Two-sided bounds on the ionization energies of white phosphorus

White phosphorus, P₄, has the SMILES P12P3P1P23, whose order numbers its heavy atoms. The conformer taken has these (x, y, z) in Å and their images under x → −x and y → −y: P1 (1.07, 0, 0.76), P3 (0, 1.07, −0.76). Ĥ is the Coulomb Hamiltonian of 10 electrons (50 more are frozen) in 8 orbitals: 7b₁² 7b₂² 12a₁² 13a₁² 3a₂² of Hartree–Fock (RHF) in cc-pVDZ, and the span of their 3 most occupied MP2 natural virtuals. Its rounded integrals define a finite-basis problem, not the continuum one. Energies are in eV, with totals counted from E(RHF) = −1362.983 Eh. The Fock levels are 7b₁ −10.74, 7b₂ −10.74, 12a₁ −10.74, 13a₁ −9.90, 3a₂ −9.85, 4a₂ 4.26, 8b₁ 4.27 and 8b₂ 4.27. Percentages are uncertified weights of vectors in excitations i → a of the RHF determinant (only the largest are listed).

ψ is the lowest of 312 ¹A₁ states (in C₂v). Bound the vertical ionization energies I₁ ≤ I₂ ≤ …, counted within each symmetry, to ²A₂, ²A₁ and ²B₂ states of P₄⁺ in the same orbitals, with trial spaces of up to n + 1 holes and n particles (1h, 2h1p, …) and sharp floors under higher levels. Bounds are rounded outwards. Widths are taken from the printed bounds; other table entries, intermediate steps and diagnostics use unrounded values.

As exceptions, the intervals for I + ε and comparisons between bounds come from the printed numbers. In the tables, the Ritz value θ₁ is an upper bound, and so is rounded up.

A converged Temple bound fixes ψ's energy at −1.2703. Counted from there, Ritz values θ_j are upper bounds on I_j. Let W be the Gram matrix of their residuals, with W₁₁ = σ₁². Let β_m be level m + 1, rounded down after an untimed diagonalization and proved by a Cholesky factorization, so that I_(m+1) ≥ β_m. If θ_m < β_m, the eigenvalues of the m×m matrix θ_j δ_jk − W_jk/√((β_m − θ_j)(β_m − θ_k)) are lower bounds on I₁ to I_m (Lehmann; Temple for m = 1).

²A₂ has 588 states, beginning with 94% 3a₂ hole, 47% 3a₂² → 4a₂, 25% 7b₁ 13a₁ → 8b₂ and 56% 13a₁² → 4a₂, and β₁ = 17.12, β₂ = 17.87 and β₃ = 17.88. The bare 3a₂ hole has θ = 9.851 + 1.270, and 9.8% of its variance is from 2h1p terms; its largest part is 7.2% 7b₁ 13a₁ 3a₂ → 4a₂ 8b₂. At 4h3p, θ₁ = 9.995, θ₂ = 17.139, W₁₁ = 0.7634, W₂₂ = 0.4585 and |W₁₂| = 0. Temple gives I₁ ≥ 9.995 − 0.7634/(17.12 − 9.995) ≈ 9.88. For m = 2 the diagonal is 9.995 − 0.7634/7.875 = 9.90 and 17.139 − 0.4585/0.731 = 16.51, so I₁ ≥ 9.89 and I₂ ≥ 16.51.
space | size | ms | θ₁ | σ₁ | I₁ ≥ (m = 1) | I₁ ≥ (m = 2) | I₁ ≥ (m = 3) | I₂ without β₁
1h | 1 | 0.8 | 11.13 | 4.77 | 7.32 | – | – | –
2h1p | 20 | 1 | 10.93 | 4.39 | 7.81 | −665 | – | [8.15, 17.86]
3h2p | 117 | 2 | 10.02 | 1.15 | 9.82 | −26.65 | – | [9.84, 17.65]
4h3p | 320 | 7 | 9.996 | 0.874 | 9.888 | 9.898 | – | [16.51, 17.14]
5h4p | 506 | 21 | 9.9749 | 0.128 | 9.9725 | 9.9727 | – | [16.88, 17.14]
6h5p | 578 | 35 | 9.9747 | 0.0690 | 9.9739 | 9.9740 | 9.9740 | [17.1238, 17.1251]
At 2h1p, m = 2 is 220 times looser than Temple.

²A₁ has 588 states, beginning with 94% 13a₁ hole, 93% 12a₁ hole, 79% 13a₁ 3a₂ → 4a₂ and 24% 7b₁ 7b₂ → 4a₂, and β₁ = 10.73, β₂ = 16.98 and β₃ = 17.81. The bare 13a₁ hole has θ = 9.902 + 1.270, and 9.8% of its variance is from 2h1p terms; its largest part is 9.1% 7b₁ 13a₁ 3a₂ → 4a₂ 8b₁. At 3h2p, Temple gives I₁ ≥ 10.064 − 1.159²/(10.73 − 10.064) ≈ 8.04.
space | size | ms | θ₁ | σ₁ | I₁ ≥ (m = 1) | I₁ ≥ (m = 2) | I₁ ≥ (m = 3) | I₂ without β₁
1h | 2 | 2 | 11.18 | 4.78 | – | 7.04 | – | [7.24, 12.02]
2h1p | 20 | 2 | 10.98 | 4.39 | – | 7.76 | −149 | [8.15, 11.73]
3h2p | 119 | 3 | 10.07 | 1.16 | 8.04 | 9.87 | −10.81 | [10.51, 10.79]
4h3p | 320 | 10 | 10.046 | 0.876 | 8.923 | 9.934 | 9.946 | [10.64, 10.77]
5h4p | 509 | 27 | 10.0250 | 0.130 | 10.0010 | 10.0225 | 10.0228 | [10.7346, 10.7380]
6h5p | 578 | 36 | 10.0248 | 0.0696 | 10.0178 | 10.0240 | 10.0240 | [10.7367, 10.7376]
At 4h3p, m = 3 is 11 times as tight as Temple. At 3h2p, m = 3 is 10 times looser than Temple.

²B₂ has 588 states, beginning with 93% 7b₂ hole, 41% 13a₁ 3a₂ → 8b₁, 33% 13a₁ 3a₂ → 8b₁ and 16% 7b₂ 3a₂ → 4a₂, and β₁ = 16.98, β₂ = 17.17 and β₃ = 17.80. The bare 7b₂ hole has θ = 10.743 + 1.270, and 13% of its variance is from 2h1p terms; its largest part is 8.5% 7b₁ 7b₂ 3a₂ → 4a₂ 8b₁. At 2h1p, Temple gives I₁ ≥ 11.734 − 4.434²/(16.98 − 11.734) ≈ 7.98.
space | size | ms | θ₁ | σ₁ | I₁ ≥ (m = 1) | I₁ ≥ (m = 2) | I₁ ≥ (m = 3)
1h | 1 | 1 | 12.02 | 4.95 | 7.07 | – | –
2h1p | 20 | 2 | 11.74 | 4.43 | 7.98 | – | –
3h2p | 117 | 3 | 10.80 | 1.30 | 10.52 | – | −77.01
4h3p | 320 | 10 | 10.77 | 0.902 | 10.63 | 10.63 | 10.65
5h4p | 506 | 26 | 10.7461 | 0.152 | 10.7423 | 10.7424 | 10.7427
6h5p | 578 | 37 | 10.7457 | 0.0778 | 10.7446 | 10.7447 | 10.7447
At 3h2p, m = 3 is 310 times looser than Temple.

The best bounds, including those from β, compare with Koopmans' theorem (ε is the Fock level, as rounded) as follows, for the distinct tabulated levels enclosed to within 2 eV:
state | largest part | I | width/I | Koopmans' −ε | I + ε
1 ²A₂ | 94% 3a₂ hole | [9.9740, 9.9747] | 0.0070% | 9.85 | [0.1240, 0.1247]
1 ²A₁ | 94% 13a₁ hole | [10.0240, 10.0248] | 0.0080% | 9.90 | [0.1240, 0.1248]
2 ²A₁ | 93% 12a₁ hole | [10.7367, 10.7376] | 0.0084% | 10.74 | [−0.0033, −0.0024]
1 ²B₂ | 93% 7b₂ hole | [10.7447, 10.7457] | 0.0093% | 10.74 | [0.0047, 0.0057]
2 ²A₂ | 47% 3a₂² → 4a₂ | [17.1238, 17.1251] | 0.0076% | – | –